Weighted cluster bounds for the depleted Kondo model on the square lattice at n = 3/8

Spin-½ electrons move on an infinite two-dimensional lattice with sites A and B in each cell. Each site i of kind A also has a localized spin ½, labelled i′. Each cell's bonds, with the far end's cell offset in brackets, are A–B, B–A(1,0), B–A(0,1), B–A(1,1). Each site has four bonds.

  H = −Σ_bonds t T_ij + Σ_sites J_K S_i·S_i′,

with T_ij = Σ_σ (c†_iσ c_jσ + h.c.), n_i = n_i↑ + n_i↓ and S_i the spin at i. Here t = 1; J_K = 0.5 on A; J_K = 0 on B. There are n = 3/8 electrons per site, or 3/4 per cell, and e is the ground-state energy per site. How well do clusters of 2 to 6 sites, and stars, bound e from below?

Bounds are rounded outwards (lower ones down, upper ones up), and levels are rounded down unless marked “about”. Unless stated otherwise, gaps and percentages come from the printed numbers.

Single bonds. Sharing each site's terms equally among its bonds writes H as a sum of two-site operators h.
  4 per cell (1 = A, 2 = B): h = −T_12 + 0.125 S_1·S_1′. With N = 0 to 4 electrons the lowest levels are 0, −1.0480, −2.0008, −1.0480 and 0.
A bond holds N = 3/4 on average, and the cheapest mixture has N = 0 and 1, with weights 1/4 and 3/4, so e ≥ 2 × [1/4 × (0) + 3/4 × (−1.048)] = −1.5720.

Stars. Give each site its own terms, with μ = −1.5, and half of each of its bonds. Its neighbours then enter through a single orbital 2, with hopping ½√(Σt²).
  A: Σt² = 4 × 1², so h = −T_12 + 0.5 S_1·S_1′ + 1.5 n_1, with lowest levels 0, 0.5625 − 0.0625√337 ≥ −0.5849, −1.0067, 2.0625 − 0.0625√481 ≥ 0.6917 and 3 for N = 0 to 4.
  B: Σt² = 4 × 1², so h = −T_12 + 1.5 n_1, with lowest levels 0, −0.5, −1, 1 and 3 for N = 0 to 4.
So e ≥ [−1.0067 − 1.0000 − 1.5 × 0.75]/2 ≥ −1.5659.

Upper bounds come from trial states. Uncorrelated sites, filled at random so as to minimize just the on-site terms, have energy −9/64. A Fermi sea among frozen local spins (hardly any net spin) gives e ≤ −1.1009. Separate strips holding 3/4 of the bonds, in matrix-product states of bond dimension 50, give e ≤ −0.9653. A gap is the distance from a lower bound to −1.1009, relative to the energy −9/64 + 1.1009 ≈ 0.9603 gained over the uncorrelated sites.

Anderson's clusters. Averaging a ground state over the lattice's symmetries keeps its energy and gives equivalent terms equal means. So if a cluster operator h has the same total coefficient, for each type of term, as one cell of H − μ Σ n_i, then 2e − 0.75μ = ⟨h⟩, which is at least the lowest level λ of h over all sectors of particle number and Sᶻ. Each bound has its own best μ, and a cluster's means refer to a mixture of the lowest states of h with the right density. The table gives the lower bound on e when each total is shared equally, and when the shares are optimized. Sites are named by position, so B10 is site B of cell (1,0).
row | sites | shape | bonds | largest sector | equal weights | optimized | gap | seconds
(a) | A00 B00 A01 | path | 2 | 28 | −1.5388 | −1.5388 | 46% | <0.1
(b) | B00 A01 B01 A11 | 4-ring | 4 | 104 | −1.5183 | −1.5183 | 43% | <0.1
(c) | A00 B00 A01 A10 | star | 3 | 173 | −1.5154 | −1.5154 | 43% | <0.1
(d) | A00 B00 A01 B01 A11 | 4-ring, one dangling site | 5 | 650 | −1.5746 | −1.5050 | 42% | 0.6
(e) | A00 B00 A01 A10 A11 | star | 4 | 1126 | −1.5049 | −1.5049 | 42% | 0.4
(f) | B00 A01 B01 A10 B10 A11 | two 4-rings | 7 | 2136 | −1.4590 | −1.4139 | 33% | 2
(g) | A00 B00 A01 B01 A10 A11 | 4-ring, two dangling sites | 6 | 4272 | −1.5427 | −1.4465 | 36% | 3
With equal weights (d) and (g) each lose to some smaller cluster. At equal size, optimized (c) beats (b) and (e) beats (d) despite having fewer bonds.

Number the sites as listed, from 1. Row (d) has bonds 12 23 25 34 45. Its optimized weights, at μ = −3.9, round to
  h = −1.03 T_12 − 2.26(T_23 + T_25)/2 − 0.71(T_34 + T_45)/2 + 0.14 S_1·S_1′ + 0.36(S_3·S_3′ + S_5·S_5′)/2 + 0.99 n_1 + 2.91(n_3 + n_5)/2 + 3.24 n_2 + 0.66 n_4.
With 0, 1, 2, … electrons the lowest levels are about 0.00, −0.085, −0.085, 0.50, 1.17, 2.44, 3.75, 5.19, 6.74, 11.15, 15.60. The proved minimum gives e ≥ [−0.0852 − 3.9 × 0.75]/2 = −1.5051. A separate certificate, not shown, has less rounded coefficients, and its own minimum over all particle numbers gives −1.5050.

Row (f) has bonds 12 14 16 23 36 45 56. In its certificate, at μ = −1.784, h is the sum over rows of the coefficient times the average of the operators.
operators | equal share | mean at equal shares (uncertified) | optimized coefficient, rounded
T_ij, total −4:
  T_12, T_14 | 2/7 | 0.71 | −1.373
  T_16 | 1/7 | 1.00 | −0.56
  T_23, T_45 | 2/7 | 0.62 | −0.655
  T_36, T_56 | 2/7 | 0.71 | −1.412
S_i·S_i′ on A, total 0.5:
  S_2·S_2′, S_4·S_4′ | 2/3 | −0.05 | 0
  S_6·S_6′ | 1/3 | −0.02 | 0.5
n_i on A, total 1.784:
  n_2, n_4 | 2/3 | 0.32 | 0.635
  n_6 | 1/3 | 0.50 | 1.149
n_i on B, total 1.784:
  n_1 | 1/3 | 0.50 | 1.108
  n_3, n_5 | 2/3 | 0.31 | 0.676
The levels are about 0.00, −0.82, −1.490, −1.490, −1.490, −1.490, −1.37, −0.72, −0.06, 1.12, 2.55, 4.68, 7.14. The proved minimum gives e ≥ [−1.4900 − 1.784 × 0.75]/2 = −1.4140. A separate certificate with less rounded coefficients gives −1.4139. Equal weights let ⟨T_16⟩ exceed ⟨T_23⟩ by 0.38, and the optimum brings both to about 0.70.

Reweighting (f) gains 0.0451, or 13% of its gap at equal weights. By the unrounded bounds of separate runs, reweighting only T_ij gives 78% of that gain, only n_i gives 56% and only S_i·S_i′ gives 4%. Reweighting all but T_ij gives 64%, all but n_i gives 79% and all but S_i·S_i′ gives 92%.

The gap 0.3130 of (f) splits among the terms of H by the difference of their uncertified means:
term | coefficient per site | mean in the bound | in the best trial state | part of the gap
T_ij | −2 | 0.7010 | 0.5495 | 0.303
S_i·S_i′ on A | 0.25 | −0.0475 | −0.0078 | 0.010

Result: −1.4139 ≤ e ≤ −1.1009, a gap of 33%. The lower bound comes from the separate certificate for row (f).